The lowest S level of three bosons on a centre of charge 4: Temple's bound with correlated Gaussians

Three identical spinless bosons of unit mass and charge −1 move around a fixed charge Z = 4. In the continuum and in atomic units, H = Σᵢ(pᵢ²/2 − 4/rᵢ) + Σᵢ<ⱼ 1/rᵢⱼ. The sector S has L = 0 and even parity, with multiplets at E₁ ≤ E₂ ≤ …. Enclose E₁.

Bounds and ranges are rounded outwards (lower ends down, upper ends up), with c and η rounded up, and ρ − U and ρ − E₁ down. The tables' gaps and shares come from the printed numbers.

Without repulsion S begins with 1s³ at −24; 1s²2s at −18. With hydrogenic orbitals of charge ζ, the repulsion in 1s³ S is, in Slater integrals, 3F⁰(1s,1s) = (15/8)ζ ≤ 1.8750ζ. So E₁ ≤ (3/2)(ζ² − 8ζ) + 1.8750ζ, or −17.085 at ζ = 3.38. Temple's inequality needs a proved ρ ≤ E₂ above the trial energy U, and −18 falls 0.92 short of this one. Bazley's inequality 1/r₁₂ ≥ P(P r₁₂ P)⁻¹P gives solvable Hamiltonians below H, where P projects on pairs from a set of hydrogenic and compact Slater-type orbitals. All omitted orbitals of each l are lowered to the first of them (marked ≥) and feel no repulsion, so the lowest state that uses one is infinitely degenerate, and caps every bound.
orbitals | states | cap (core + omitted orbitals) | E₁ ≥ | E₂ ≥
no repulsion | – | – | −24 | −18
1s–2s | 4 | S + ≥3s at −15.02 | −18.41 | −15.02
1s–3s + 2 compact | 24 | S + ≥4s at −14.33 | −17.78 | −14.48
1s–3s + 14 compact | 345 | S + ≥4s at −14.19 | −17.39 | −14.29
1s–4s, 2p + 25 compact | 1499 | S + ≥5s at −14.00 | −17.36 | −14.26
We take ρ = −14.26.

Let ψ be a normalized sum of Gaussians exp(−Σ aᵢⱼ rᵢ·rⱼ), projected on S. Put U = ⟨H⟩, R = (H − U)ψ and σ = ‖R‖. No spectrum lies between E₁ and ρ, so ⟨(H − E₁)(H − ρ)⟩ ≥ 0, which is Temple's E₁ ≥ U − σ²/(ρ − U). Gaussians lack cusps, so it can pay to discount R at high momenta. Inserting a weight 1/(H + c) > 0 replaces σ² by (ρ + c)⟨R,(H + c)⁻¹R⟩. Split H into kinetic and potential energy, T + V. In this sector H ≥ −17.36, so a dilation gives 0.7T + V ≥ −17.36/0.7. Hence H + c ≥ 0.3(T + 4) for c = 26 ≥ 0.3 × 4 + 17.36/0.7. As (ρ + c)/0.3 ≤ 39.2, the weighted bound is E₁ ≥ U − 39.2η/(ρ − U), for any η ≥ ⟨R,(T + 4)⁻¹R⟩. In ball arithmetic, with gaps relative to a binding energy of about 3.64:
Gaussians | U | ρ − U | σ² | Temple | η | weighted | its gap | seconds
1 | −15.82 | 1.56 | 173 | −127 | 1.43 | −51.8 | 988% | 0.03
5 | −17.244 | 2.98 | 75.6 | −42.7 | 0.0560 | −17.981 | 20% | 0.1
20 | −17.2979 | 3.03 | 19.6 | −23.77 | 0.00217 | −17.3260 | 0.77% | 1.2
60 | −17.299900 | 3.03 | 4.15 | −18.67 | 5.69×10⁻⁵ | −17.300637 | 0.020% | 3.6
150 | −17.2999502 | 3.03 | 0.986 | −17.626 | 1.59×10⁻⁶ | −17.2999708 | 0.00057% | 12
350 | −17.29995119 | 3.03 | 0.260 | −17.3858 | 5.35×10⁻⁷ | −17.29995812 | 0.00019% | 40

To get η, use 1/(T + 4) ≤ 2.61 Σ t·exp(−tT) over t = 0.1, 0.01, …. For three of the bases, here is ⟨R,exp(−tT)R⟩ with its rounded share of the sum. At all smaller t it's replaced by σ².
t | five Gaussians | 60 Gaussians | 350 Gaussians
0.1 | 0.0293 (14%) | 1.69×10⁻⁵ (7.8%) | 1.37×10⁻⁷ (6.7%)
0.01 | 0.866 (40%) | 5.34×10⁻⁴ (25%) | 7.49×10⁻⁶ (37%)
0.001 | 5.82 (27%) | 0.00697 (32%) | 7.12×10⁻⁵ (35%)
10⁻⁴ | 32.0 (15%) | 0.0475 (22%) | 2.87×10⁻⁴ (14%)
10⁻⁵ | – | 0.186 (8.5%) | 9.65×10⁻⁴ (4.7%)
10⁻⁶ | – | 0.710 (3.3%) | 0.00281 (1.4%)
10⁻⁷ | – | – | 0.00840 (0.41%)
the rest | 75.6 (3.9%) | 4.15 (2.1%) | 0.260 (1.4%)

The last bound loses 39.2 × 5.35×10⁻⁷/3.03 = 6.92×10⁻⁶, where Temple's loses 0.260/3.03 = 0.0858. Down the ladder the residual's effective kinetic energy σ²/η runs 120, 1400, 9000, 73000, 620000, 490000, against ⟨T⟩ ≈ 17.3. The earlier U lie 1.0, 1.0, 0.95, 0.90 and 0.62 times their η above the last U, whereas the bound has to allow for an error of 12.9η. The weighted bound first beats the comparison's −17.36 at 20 Gaussians. With ρ = −18 there would be no bound. Choosing the share of T and c afresh, the last gap would be 0.00024% with ρ = −15.02, 0.00020% with ρ = −14.48, 0.00019% with ρ = −14.29 and 0.00019% if ρ reached −14.23, a separate upper bound on E₂.

Thus −17.29995812 ≤ E₁ ≤ −17.29995119, with the lower bound from the weighted column at 350 Gaussians. The S continuum starts at the lowest S level of two bosons, which a separate calculation puts in [−13.6555685, −13.6555659]. So E₁ is bound by 3.6443826 to 3.6443923. By Eckart, at most (U − E₁)/(ρ − E₁) ≤ 6.93×10⁻⁶/3.03 ≤ 2.3×10⁻⁶ of ψ's weight is in other levels. Uncertified, ψ has ⟨rᵢ⟩ = 0.4642, ⟨rᵢⱼ⟩ = 0.6967, ⟨1/rᵢ⟩ = 3.3753 and ⟨1/rᵢⱼ⟩ = 1.968, so ⟨V⟩ = −12 × 3.3753 + 3 × 1.968 ≈ −34.60.

The same method at other charges:
Z | ρ without repulsion | ρ with Bazley's | Gaussians | U | η | weighted
6 | −40.5 | −34.61 | 350 | −43.55161306 | 8.05×10⁻⁷ | −43.55162178
10 | −112.5 | −102.31 | 350 | −132.0532414 | 1.72×10⁻⁶ | −132.0532606
18 | −364.5 | −345.70 | 350 | −453.0544297 | 4.10×10⁻⁶ | −453.0544700